Spectral gap of a quantum graph with ten vertices and 18 wires

The wires are BD, EJ, HJ of length 1; AG, AJ, CI, DE, DF, EI, FH, HI of length 2; AB, BC, CF, DG, FJ, GH, GI of length 3. The Hamiltonian is −d²/dx², with ψ continuous and outgoing slopes that add up to zero at each vertex, so λ₁ = 0. Bound the gap λ₂. Does an extra wire raise it or lower it?

Bounds are rounded outwards (lower ones down, upper ones up). Percentages and ratios come from the printed bounds.

No single cut disconnects the graph, so rearrangement compares it with a ring of the same length 40: λ₂ ≥ π²/400 ≥ 0.0246.

From above, take ψ linear on each wire, with A = −7, B = 2, C = 9, D = 1, E = 0, F = 5, G = −8, H = −1, I = 1, J = −1.

wire | ℓ | ∫ψ′² | ∫ψ | ∫ψ²
AB | 3 | 27 | −15/2 | 39
AG | 2 | 1/2 | −15 | 338/3
AJ | 2 | 18 | −8 | 38
BC | 3 | 49/3 | 33/2 | 103
BD | 1 | 1 | 3/2 | 7/3
CF | 3 | 16/3 | 21 | 151
CI | 2 | 32 | 10 | 182/3
DE | 2 | 1/2 | 1 | 2/3
DF | 2 | 8 | 6 | 62/3
DG | 3 | 27 | −21/2 | 57
EI | 2 | 1/2 | 1 | 2/3
EJ | 1 | 1 | −1/2 | 1/3
FH | 2 | 18 | 4 | 14
FJ | 3 | 12 | 6 | 21
GH | 3 | 49/3 | −27/2 | 73
GI | 3 | 27 | −21/2 | 57
HI | 2 | 2 | 0 | 2/3
HJ | 1 | 0 | −1 | 1
all | 40 | 425/2 | 1/2 | 2258/3

With its mean removed, λ₂ ≤ (425/2)/(2258/3 − (1/2)²/40) = 102000/361277 ≤ 0.2824.

On all such functions, ∫ψ′² − 0.27∫ψ² has the diagonal (0.7033, 1.037, 0.4467, 1.613, 1.55, 0.7667, 0.51, 1.613, 1.023, 2.203) and the off-diagonals −1.045 for ℓ = 1, −0.59 for ℓ = 2 and −0.4683 for ℓ = 3. Of its pivots 0.703, 0.725, 0.144, −3.06, 1.66, 1.61, 0.160, 1.36, 0.723, 0.972, one is negative, so these functions' gap exceeds 0.27. The rest of a general ψ vanishes at the vertices, adds its energy without a cross term, and costs at least π²/9. By Cauchy–Schwarz, 1/λ₂ ≤ 1/0.27 + 9/π², so λ₂ ≥ 0.2166. Dividing the wires into equal elements, the same two arguments give:

length | nodes | lower | upper | width/upper | time
1 | 32 | 0.2418 | 0.2480 | 2.5% | 3 ms
1/2 | 72 | 0.2427 | 0.2443 | 0.65% | 4 ms
1/4 | 152 | 0.24294 | 0.24332 | 0.16% | 20 ms
1/8 | 312 | 0.242993 | 0.243088 | 0.039% | 80 ms

On a wire of length ℓ, a solution of energy k² is fixed by its end values, which allows an exact count. The number of levels below k² is Σ⌊kℓ/π⌋ plus the number of negative Gaussian pivots of the vertex matrix with diagonal Σ cot kℓ and off-diagonals −1/sin kℓ.

Here every kℓ is below π, so only the pivots count.

k | pivots, A to J | count
0.49296 | 1.42, 1.33, 0.090, −28.0, 3.24, 2.84, 0.080, 2.26, 1.29, 0.00059 | 1
0.49297 | 1.42, 1.33, 0.090, −28.1, 3.24, 2.84, 0.080, 2.26, 1.29, −0.010 | 2

The count alone gives 0.2430095 ≤ λ₂ ≤ 0.2430195, and its lower bound is 9.9 times the first one.

An extra wire adds both a connection and some length. The same count is repeated for four of the 45 pairs of vertices, starting where the trial ψ differs most.

added | ℓ | trial ψ at its vertices | new λ₂ ≥ | new λ₂ ≤ | change of midpoint
CG | 1 | 9, −8 | 0.28438 | 0.28439 | +17%
CG | 3 | 9, −8 | 0.28128 | 0.28129 | +16%
CG | 8 | 9, −8 | 0.13242 | 0.13243 | −46%
AI | 1 | −7, 1 | 0.24867 | 0.24868 | +2.3%
AI | 3 | −7, 1 | 0.24007 | 0.24008 | −1.2%
AI | 8 | −7, 1 | 0.13339 | 0.13340 | −45%
EF | 1 | 0, 5 | 0.25095 | 0.25096 | +3.3%
EF | 3 | 0, 5 | 0.24072 | 0.24073 | −0.94%
EF | 8 | 0, 5 | 0.13247 | 0.13248 | −45%
AG | 1 | −7, −8 | 0.23097 | 0.23098 | −5.0%
AG | 3 | −7, −8 | 0.20257 | 0.20258 | −17%
AG | 8 | −7, −8 | 0.11127 | 0.11128 | −54%

Among these, the largest rise is 17%, for CG of length 1, and the largest fall is 54%, for AG of length 8.